A donor in a flat parabolic wire

The confinement has ω_x = 0.25. In effective atomic units and without spin, H = ½p² + 0.03125x² − 1/r. Enclose E, the second level with odd parity under x → −x and odd parity under y → −y, in the 2D continuum.

Bounds, including intermediate ones, are rounded outwards (lower ones down, upper ones up). Gaps and percentages come from the printed numbers.

Expanded, H = H₀ − 1/r with H₀ = ½p² + 0.03125x². Its normal modes have Ω = 0.25 along x, with one quantum of 0.25 for the odd parity, and motion along y is free. So its spectrum in the sector starts at E₀ = 0.375.

Dropping the harmonic terms leaves the Coulomb level n = 7/2, so E ≥ −2/49. Giving 0.2p² to the attraction puts its level n = 7/2 at −(2/49)/0.4. Then H₀ − 0.2p² starts at 0.375·√0.6 ≥ 0.29047. Together, E ≥ 0.18842.

To prove E ≥ ε, show that H − ε has at most one negative eigenvalue. For a share t of the kinetic energy, write H − ε = [t(p² + λ²)/2 − 1/r] + W. The bracket is diagonal in the Sturmians, which are Coulomb functions with the common exponent λ and ⟨1/r⟩ = 1. Its entries are tλn − 1, with n = radial nodes + |m| + ½, so only the first few are negative. If W ≥ 0, then W ≥ WP(PWP)⁻¹PW for any projector P (Aronszajn), and with P on a few Sturmians that leaves a finite matrix. For one function φ, with w = ⟨s, Wφ⟩ on each Sturmian s, the determinant changes sign, so that one negative eigenvalue is lifted, if ⟨φ, Wφ⟩ + Σw²/(tλn − 1) < 0. Sturmians left out of a table have w = 0.

Take t = 0.24, λ = 1 and ε = 0.206. Then H₀ − 0.12p² starts at 0.375·√0.76 ≥ 0.32691. That is at least ε + tλ²/2 = 0.326, so W ≥ 0. For the single Sturmian φ with n, abs(m) = 7/2, 2,
  Wφ = [2.66/r − 0.706 + 0.03125x²]φ.
The table has each operator's element between s and φ at λ = 1. By scaling, w is their sum with the weights −0.706 and 0.03125, plus 2.66 for s = φ.
s (n, abs(m)) | overlap | x² | w | tλn − 1 | w²/(tλn − 1)
5/2, 2 | −√5/2 | −63√5/8 | 0.2390 | −0.4 | −0.1428
7/2, 2 | 7/2 | 357/8 | 1.584 | −0.16 | −15.68
9/2, 2 | −√3 | −231√3/8 | −0.3401 | 0.08 | 1.446
9/2, 4 | 0 | −45√21/8 | −0.8055 | 0.08 | 8.110
11/2, 2 | 0 | 81√7/8 | 0.8371 | 0.32 | 2.190
11/2, 4 | 0 | 45√21/8 | 0.8055 | 0.32 | 2.028
13/2, 2 | 0 | −3√14/2 | −0.1754 | 0.56 | 0.05494
13/2, 4 | 0 | −3√105/4 | −0.2402 | 0.56 | 0.1030
The last column and ⟨φ, Wφ⟩ = 1.584 add up to −0.31 < 0. That lifts one of the two negative eigenvalues, so E ≥ 0.206.

Now P takes all Sturmians with n ≤ N. The upper bound is Rayleigh–Ritz's in the same shells, with its own λ, and both are checked in interval arithmetic.
N | functions | λ | t | lower | upper | gap/binding | seconds, given λ
7/2 | 2 | 0.85 | 0.27 | 0.222 | 0.72 | 6.5 | 0.02
9/2 | 4 | 0.7 | 0.29 | 0.241 | 0.50 | 3.4 | 0.02
13/2 | 9 | 1.2 | 0.121 | 0.261 | 0.377 | 1.5 | 0.03
17/2 | 16 | 1 | 0.135 | 0.281 | 0.335 | 0.71 | 0.02
23/2 | 30 | 1 | 0.124 | 0.287 | 0.317 | 0.39 | 0.03
31/2 | 56 | 1.2 | 0.089 | 0.2929 | 0.3036 | 0.14 | 0.03
43/2 | 110 | 1.2 | 0.085 | 0.2973 | 0.29955 | 0.030 | 0.05
59/2 | 210 | 1.5 | 0.057 | 0.29873 | 0.298962 | 0.0030 | 0.1
83/2 | 420 | 1.5 | 0.057 | 0.2989196 | 0.29892460 | 6.6e-5 | 0.4
105/2 | 676 | 2 | 0.0347 | 0.29892399 | 0.29892413 | 1.8e-6 | 3
The binding energy obeys 0.07607587 ≤ E₀ − E ≤ 0.07607601, and relative gaps use its lower end. The earlier lower bounds fall short of the best upper one by 447% (free atom), 145% (shared kinetic energy) and 122% (one-function projection).

Keeping only the lowest angular momenta, at N = 59/2 and the same λ, with t searched afresh:
max abs(m) | its weight in ψ at N = 105/2 (uncertified) | lower | upper
2 | 0.2226 | 0.19 | 0.62
4 | 0.2801 | 0.247 | 0.44
6 | 0.2380 | 0.274 | 0.365
8 | 0.1375 | 0.282 | 0.332
10 | 0.0676 | 0.285 | 0.316

The best Ritz function's moments (uncertified) are ⟨1/r⟩ ≈ 0.130, ⟨x²⟩ ≈ 5.82 and ⟨y²⟩ ≈ 105.

Other levels, bounded the same way:
sector | level | lower | upper | level − E ≥ | ≤
even in x, even in y | 1 | −1.994197 | −1.994196 | −2.293122 | −2.293119
odd in x, even in y | 1 | −0.070407 | −0.070406 | −0.369332 | −0.369329
even in x, odd in y | 1 | −0.166845 | −0.166841 | −0.465770 | −0.465764
odd in x, odd in y | 1 | 0.183302 | 0.183304 | −0.115623 | −0.115619

Varying a factor on the confining frequencies:
factor | E₀ | binding at least | at most
0.3 | 0.1125 | 0.063219 | 0.063226
0.7 | 0.2625 | 0.072112 | 0.072113
1 | 0.375 | 0.076075 | 0.076077
1.4 | 0.525 | 0.079837 | 0.079880